Temple and Schur bounds for Fe₃ as a triangle

All 3 sites are Fe³⁺ (s = 5/2). H = Σ J Sᵢ·Sⱼ over 3 bonds (model values, cm⁻¹):
J = 50 on 2–3
J = 12 on 1–2
J = 10 on 1–3
Bound E(S), the lowest energy of total spin S, and find the ground state's spin.

Bounds are rounded outwards (lower ones down, upper ones up), and the squared elements w and the terms of Schur's sum are rounded up. Errors and differences come from the printed numbers.

With S(…) summing spins, H is H₀ = 50 S₂·S₃ + 10 S₁·S(2,3) plus V = 2 S₁·S₂. If S(2,3) has spin a, H₀ has Kambe's levels ε = 20 a(a+1) + 5 S(S+1) − 481.25. Also 2 S₁·S₂ ≥ −2×(5/2)×(5/2 + 1) = −17.5.

By Weyl, a sector's nth level is at least its nth ε − 17.5; ρ is this bound for n = 2. Its first Kambe state has ⟨H⟩ = η ≥ E, where each bond of V adds J × projection factors × the dot product of the groups it joins. V's squared elements w to other states follow from 6j symbols, and only nonzero ones are listed. Temple gives E ≥ η − Σw/(ρ − η) if η < ρ. The Schur complement gives E ≥ L if L < ρ and Σ w/(ε − 17.5 − L) ≤ η − L.

S = 5/2, 6 multiplets: a = 0 at ε = −437.5, 1 at −397.5, 2 at −317.5, 3 at −197.5, …
  η = −437.5 + 0 = −437.5, and ρ = −415.
  To a = 1 at −397.5: w = 2²×1225/48 < 102.09
  Temple: E ≥ −437.5 − 102.09/22.5 ≥ −442.04.
  Schur: L = −441.38 works, as 102.09/26.38 ≤ 3.87 ≤ 3.88.

S = 3/2, 4 multiplets: a = 1 at ε = −422.5, 2 at −342.5, 3 at −222.5, 4 at −62.5.
  η = −422.5 + 2×(1/2)×(−7/2) = −426, and ρ = −360.
  To a = 2 at −342.5: w = 2²×42/5 = 33.6
  Temple: E ≥ −426 − 33.6/66 ≥ −426.51.
  Schur: L = −426.51 works, as 33.6/66.51 ≤ 0.506 ≤ 0.51.

Diagonalization certifies −439.99457 ≤ E(5/2) ≤ −439.99456. Errors from that upper end, relative to η − E ≈ −437.5 + 439.99456 = 2.49456, with Schur and Ritz keeping the lowest Kambe states exactly:
  Weyl: ≥ −455 (602%)
  Temple: ≥ −442.04 (82%)
  1 state: ≥ −441.38 (56%), ≤ −437.5 (100%)
  2 states: ≥ −439.9991 (0.18%), ≤ −439.962 (1.3%)
  3 states: ≥ −439.99457 (<0.01%), ≤ −439.99450 (<0.01%)
With the true second level, about −396.883, in place of ρ, Temple's formula would give −437.5 − 102.09/40.617 ≈ −440.013, an error of 0.74%.

For other spins Weyl gives E(7/2) ≥ −380 from a = 1, E(1/2) ≥ −375 from a = 2, E(9/2) ≥ −255 from a = 2, and no less for the rest. So S = 5/2 is lowest, by between −426.51 + 439.99456 = 13.48456 and −426 + 439.99457 = 13.99457 cm⁻¹.